Delsarte–Yudin and Cohn–Woo three-point bounds for 7 axes on ℝP² with the long-range repulsion −r^(3/2)

N = 7 undirected axes in ℝ³ act as classical particles. Two at an angle θ have the distance r = sin θ. The energy E sums −r^(3/2) over all 21 pairs, and E₀ is its minimum.

Bounds are rounded outwards (lower ones down, upper ones up). The percentages that pairs and triples leave or close come from the printed bounds.

With t = cos²θ, a pair has f(t) = −(1 − t)^(3/4). The zonal polynomials of ℝP² are P₁ = (3t − 1)/2, P₂ = (35t² − 30t + 3)/8, P₃ = (231t³ − 315t² + 105t − 5)/16, P₄ = (6435t⁴ − 12012t³ + 6930t² − 1260t + 35)/128, … By the addition theorem, each structure factor S_k = 1 + (2/7) Σ_pairs P_k(t) is a sum of squares. For h = Σ c_k P_k,
E = 24.5 c₀ − 3.5 h(1) + Σ_pairs (f − h) + 3.5 Σ_(k≥1) c_k S_k,
so E₀ ≥ 24.5 c₀ − 3.5 h(1) if h ≤ f and c₁, c₂, … ≥ 0.

Where should h touch f? The uniform moments are ⟨t^j⟩ = 1/3, 1/5, 1/7, … If S₁ to S_m vanished, a particle's 6 partners would have Σ t^j = 7⟨t^j⟩ − 1 = 4/3, 2/5, 0, … up to j = m. Rule m, the Gauss or Radau quadrature for these sums, puts w partners at each root t of a polynomial. As f's derivatives are nonnegative, its Hermite interpolant there is an h ≤ f. Each has c_k ≥ 0, and proves E₀ ≥ 3.5 Σ w f. The last column is the rule's own 1 + Σ w P_(m+1)(t), which no real configuration can make negative. All entries are calculated from the unrounded t and w.
m | polynomial | t (w) | f(t) | lower bound | S_(m+1)
1 | 9t − 2 | 2/9 (6) | −0.8282 | −17.3925 | −0.45
2 | t(10t − 3) | 0 (1.56), 3/10 (4.44) | −1.000, −0.7653 | −17.34889 | 1.7
At m = 3, 35t² + 30t − 9 has a root outside (0, 1). Rule 2 has S₄ = 1.7, S₅ = −0.56, S₆ = 2.0, S₇ = 1.2, S₈ = 0.36. Imposing S_k ≥ 0 up to k = 14 gives −17.34798.

For an explicit h of degree 2, round the nodes to 0, 0.3, 0.3 (doubled where h is tangent). Calculated unrounded and shown to 6 decimals, f's divided differences are
order 0: −1, −0.765286, −0.765286
order 1: 0.782381, 0.819949
order 2: 0.125225
h = −1 + 0.782381t + 0.125225t(t − 0.3)
= −1 + 0.744814t + 0.125225t²
= −0.726684 + 0.5681 P₁ + 0.028623 P₂.
Here f − h = t(t − 0.3)² f⁽³⁾(ξ)/6 ≥ 0, h(1) = −0.129961 and E₀ ≥ −17.3489.

Could real particles follow rule 2? Call its shells A, B. The polynomials ℓ_a = Σ ℓ_ak P_k that are 1 on shell a and 0 on the others are −0.1111 − 2.2222 P₁, 1.1111 + 2.2222 P₁. Sums of their products would be uniform averages, so a pair in shell c, at t, would carry 7 Σ ℓ_ak ℓ_bk P_k(t)/n_k − ℓ_a(1)δ_bc − ℓ_b(1)δ_ac triangles with the other sides a and b, where n_k = 1, 5 counts harmonics. The table uses the unrounded t and ℓ.
ab on c | Gram determinant (best signs) | count
AA on A | 1 | 1.296
AB on A | 0.7 | −0.741
BB on A | 0.4 | 5.185
AA on B | 0.7 | −0.259
AB on B | 0.4 | 1.815
BB on B | 0.429 | 1.63
The count is negative for AB on A and AA on B.

For three distinct particles x, y, z let u = x·y, v = x·z, p = y·z − uv and q = (1 − u²)(1 − v²). The zonal polynomials of the azimuths about x become Q₀ = 1, Q₁ = p, Q₂ = 2p² − q, Q₃ = 4p³ − 3pq, Q₄ = 8p⁴ − 8p²q + q², Q₅ = 16p⁵ − 20p³q + 5pq², … Averaged over triples, for i, j of the parity of k, M_k[i, j] = 5⟨u^i v^j Q_k⟩ + ⟨u^(i+j) (1 − u²)^k⟩ is positive semidefinite, by the same addition theorem, and the Gram determinant requires q ≥ p². A semidefinite program adds this up to total degree D, and interval arithmetic verifies its bound.
D | moments | nearest shells t (w) with w > 0.06, uncertified | lower bound | seconds
8 | 14 | 0 (1), 0.1 (1.2), 0.32 (3.8) | −17.346769 | 0.2
12 | 33 | 0 (0.9), 0.11 (1.7), 0.33 (3.4) | −17.34616775 | 1.3

The best of 1000 numerical descents has, numerically, the point group Oh, 2 kinds of site (4 + 3) and the Delaunay coordinations 4 (×3), 6 (×4). Its pairs lie at t = 0 (×3), 1/9 (×6), 1/3 (×12), where f = −1.000, −0.9155, −0.7378. Its verified energy gives −17.34616775 ≤ E₀ ≤ −17.34616774. Random positions average −15.097, so the correlation energy (the amount that the upper bound saves) is 2.249. Pairs alone leave 0.081% of the correlation energy. Triples close 66.8% of that at D = 8 and over 99.9% at D = 12, leaving under 10⁻⁵%.

At D = 8 the gain over pairs (uncertified) falls to under 1% without M₁, under 1% without M₂ and under 1% without M₃. It stays above 95% without any one of q ≥ p², M₀ and M₄. At D = 12, no pair's slack can exceed the gap, so interval bounds on it show that a ground state has every r in [0.816, 0.817], [0.942, 0.944] or [0.999, 1].